Sum-rule bounds on the π polarizability of phosphinine

Phosphinine, C₅H₅P, is the planar ring P–CH–CH–CH–CH–CH, numbered 1 to 6 in that order. The ring atoms lie on a circle in the yz plane, with z pointing from its centre to P1 and numbers increasing from +z towards +y, and outside bonds are radial. Its bonds, and their symmetric copies, are P1–C2 = 1.74, C2–C3 = 1.40, C3–C4 = 1.40 and C–H = 1.09 Å. Ĥ is the Coulomb Hamiltonian of 6 π electrons (44 more are frozen) in 6 orbitals: π₁² π₂² π₃² of Hartree–Fock (RHF) in cc-pVDZ, and the 3 virtual π combinations closest to the STO-3G space. Its rounded integrals define a finite-basis problem, not the continuum one. Energies are in Eh, with totals counted from E(RHF) = −532.973 Eh. The Fock levels are π₁ −0.491 (23% on C4), π₂ −0.358 (27% each on C2 and C6), π₃ −0.318 (39% on P1), π₄ 0.169 (44% on P1), π₅ 0.222 (27% each on C3 and C5) and π₆ 0.414 (26% on C4). Percentages are uncertified weights of orbitals on atoms and, below, of vectors in excitations i → a of the RHF determinant (only the largest are listed).

ψ is the lowest of 95 ¹A₁ states (in C₂v). An excited state n, at ω above it, has strength s = |⟨n|Z|ψ⟩|², where Z sums the electrons' coordinates. Bound α_zz = 2Σs/ω, and likewise α_yy, in atomic units, from the sums m_k = Σsωᵏ, which are expectation values in ψ, and a sharp floor under ω. Bounds are rounded outwards. Widths are taken from the printed bounds; other table entries, intermediate steps and diagnostics use unrounded values.

Z takes ψ into 94 excited ¹A₁ states, as 52% π₃ → π₄ and 39% π₂ → π₅. The lowest (42% π₃ → π₄) has ω ≥ Δ = 0.324. Both ψ and Δ come from an untimed diagonalization, and are then verified. The sums are m₀ = 5.16572, m₁ = 2.06600, m₂ = 0.858221 and m₃ = 0.378927. Putting every ω at Δ gives Unsöld's α_zz ≤ 2m₀/Δ = 10.331/0.324 ≈ 31.9. The mean is a₁ = m₁/m₀ = 0.39994, so by convexity α_zz ≥ 10.331/0.39994 ≈ 25.8. With the variance b₁² = m₂/m₀ − a₁² ≈ 0.00618, the worst case is a 2×2 matrix with elements a₁, b₁ and a* that has one level at Δ. That needs a* = 0.324 + 0.00618/(0.39994 − 0.324) ≈ 0.4054, so α_zz ≤ 10.331/(0.39994 − 0.00618/0.4054) ≈ 26.9. From m₃ the true element is a₂ ≈ 0.7174, and 10.331/(0.39994 − 0.00618/0.7174) ≈ 26.40 is a lower bound again. In general the sums through m_2k fix k Lanczos steps, and α_zz = 2m₀/(a₁ − b₁²/(a₂ − b₂²/…)). As the derivatives of 1/ω alternate in sign, this is too low when cut off after a_k (Gauss), and too high when closed by the a* that puts a pole at Δ (Radau):
k | a_k | b_k | a* | α_zz ≥ | ≤ | width/middle
1 | 0.3999 | 0.07863 | 0.4054 | 25.8 | 26.9 | 4.2%
2 | 0.7174 | 0.2685 | 0.5551 | 26.40 | 26.54 | 0.53%
3 | 0.8045 | 0.3684 | 0.8679 | 26.484 | 26.509 | 0.094%
4 | 1.126 | 0.3223 | 0.7273 | 26.5015 | 26.5048 | 0.012%

The 4 steps take 0.3 ms. At k = 2, Gauss puts the rounded strengths 4.897 at 0.382 and 0.268 at 0.736, and Radau 1.618 at 0.324, 3.473 at 0.424 and 0.075 at 0.924. The uncertified spectrum's main lines are 0.783 at 0.325 (42% π₃ → π₄), 0.920 at 0.344 (47% π₃ → π₄) and 3.03 at 0.410 (82% π₂ → π₅). Radau's pole at Δ gives 38% of its bound, and the real level 18% of α_zz. The upper side has 20% of the unrounded slack. The oscillator strengths sum to 2m₁ = 4.13, against 6 active electrons.

Y takes ψ into 80 excited ¹B₂ states, as 48% π₃ → π₅ and 43% π₂ → π₄. The lowest (40% π₂ → π₄) has ω ≥ Δ = 0.223. Here m₀ = 4.780, so α_yy ≤ 9.559/0.223 ≈ 42.9, and then:
k | a_k | b_k | a* | α_yy ≥ | ≤ | width/middle
1 | 0.4102 | 0.05925 | 0.2417 | 23.30 | 24.16 | 3.6%
2 | 0.8748 | 0.1952 | 0.2832 | 23.532 | 23.575 | 0.18%
3 | 1.071 | 0.3526 | 0.3808 | 23.5419 | 23.5466 | 0.020%

By each table's last row, the difference α_zz − α_yy lies in [2.9549, 2.9629], and its sign is settled at k = 1. At a frequency ν < 0.324, 2/ω becomes 1/(ω − ν) + 1/(ω + ν). At k = 4, the ν² coefficient of α_zz lies in [184.02, 184.48], and α_zz(ν) in:
ν | k = 1 | k = 2 | k = 4
0.097 | [27.4, 29.0] | [28.18, 28.42] | [28.3616, 28.3710]
0.19 | [33.3, 37.5] | [34.91, 35.89] | [35.577, 35.664]
0.29 | [54.4, 99.3] | [61.6, 81.2] | [70.4, 76.5]